Ranking 4 shapes of H₆⁵⁺

Shape I: Sites 1–6 are fixed at (0,0,1), (0,1,1), (1,1,0), (1,1,1), (2,0,1) and (2,1,1), in units of 2.8.
Shape II: Sites 1–6 are fixed at (0,0,0), (0,0,1), (0,1,1), (1,0,1), (1,1,1) and (1,1,2), in units of 2.8.
Shape III: Sites 1–6 are fixed at (0,0,0), (0,0,1), (0,1,1), (1,1,1), (1,2,1) and (2,2,1), in units of 2.8.
Shape IV: Sites 1–6 are fixed at (0,0,1), (0,1,1), (1,1,0), (1,1,1), (1,2,1) and (2,1,1), in units of 2.8.
Each site holds a proton. An electron in ℝ³ has H = −½Δ − Σ Zᵢ/rᵢ in atomic units, Zᵢ being the 6 charges and rᵢ its distances to them. How do I, II, III and IV rank by the ground energy E, and by E + U with the nuclear repulsion U?

Bounds are rounded outwards (lower ones down, upper ones up). Differences and the percentage come from the printed bounds.

First, each one's point group, its repulsion, and the upper bound from an atomic orbital exp(−Zᵢrᵢ) on the best site:
I (Cs): U = 5/2.8 + 4/√15.68 + 2/√23.52 + 2/5.6 + 2/√39.2 is in [3.884841, 3.884842]. Site 4 feels the potential 3/2.8 + 2/3.96 ≈ 1.58, and gives E ≤ −2.06.
II (C₂h): U = 6/2.8 + 6/√15.68 + 2/√23.52 + 1/√47.04 is in [4.216281, 4.216282]. Site 2 feels the potential 3/2.8 + 1/3.96 + 1/4.85 ≈ 1.53, and gives E ≤ −2.01.
III (C₁): U = 5/2.8 + 4/√15.68 + 1/√23.52 + 2/√39.2 + 1/√47.04 + 1/√62.72 + 1/8.4 is in [3.712621, 3.712622]. Site 4 feels the potential 2/2.8 + 2/3.96 + 1/4.85 ≈ 1.43, and gives E ≤ −1.91.
IV (C₁): U = 5/2.8 + 6/√15.68 + 1/√23.52 + 1/5.6 + 2/√39.2 is in [4.005149, 4.005150]. Site 4 feels the potential 4/2.8 + 1/3.96 ≈ 1.68, and gives E ≤ −2.16.

By Lieb's monotonicity theorem, E can't fall if none of the 15 distances shrinks. No matching of equal nuclei does that for any two of I, II, III and IV.

Write E = −k²/2. Relative to −½Δ + k²/2, each k/rᵢ has the eigenvalue 1/n on the nth shell of Sturmians (hydrogen orbitals with exponent k) about its site. Raising these to 1/(N+1) past shell N can only strengthen the attraction, and dropping them only weaken it, so finite matrices enclose E (Birman–Schwinger). The table has these enclosures, and how many of the 6 pairs they order.
N | I | II | III | IV | by E | by E+U | time
2 | [−3.58, −1.14] | [−3.58, −1.25] | [−3.58, −1.11] | [−3.58, −1.19] | 0 | 0 | 60 ms
4 | [−2.30, −1.78] | [−2.37, −1.96] | [−2.27, −1.65] | [−2.36, −1.89] | 0 | 0 | 90 ms
6 | [−2.163, −2.070] | [−2.273, −2.203] | [−2.09, −1.92] | [−2.249, −2.171] | 4 | 3 | 0.3 s
8 | [−2.144, −2.110] | [−2.257, −2.231] | [−2.055, −2.005] | [−2.233, −2.205] | 5 | 5 | 1.8 s

N = 8 leaves open II/IV in E, and I/IV in E + U. The ground state is invariant under its point group, and the same shells give a floor ρ under the second invariant level. So an invariant Gaussian trial function with variance σ² has Temple's E ≥ ⟨H⟩ − σ²/(ρ − ⟨H⟩).
I: 390 functions (9.5 s) give E ≤ ⟨H⟩ ≤ −2.1305532 and σ² ≤ 2.73×10⁻⁵; with ρ = −1.79, E(I) ≥ −2.1305532 − 2.73×10⁻⁵/0.3405532 ≥ −2.130634.
II: 233 functions (7.2 s) give E ≤ ⟨H⟩ ≤ −2.2474327 and σ² ≤ 3.08×10⁻⁵; with ρ = −1.75, E(II) ≥ −2.2474327 − 3.08×10⁻⁵/0.4974327 ≥ −2.247495.
IV: 678 functions (15 s) give E ≤ ⟨H⟩ ≤ −2.2224091 and σ² ≤ 2.47×10⁻⁵; with ρ = −1.91, E(IV) ≥ −2.2224091 − 2.47×10⁻⁵/0.3124091 ≥ −2.222489.

With the best bounds above, the differences in E are IV − II in [0.02494, 0.02509], I − IV in [0.09177, 0.09194] and III − I in [0.075, 0.126]. So II < IV < I < III. The widest enclosure is 26% of the least difference between II and III, 0.1924327. The single orbitals wrongly put I below II and IV below II. The differences in E + U are I − III in [0.046, 0.097], IV − I in [0.02837, 0.02854] and II − IV in [0.18604, 0.18619]. So III < I < IV < II.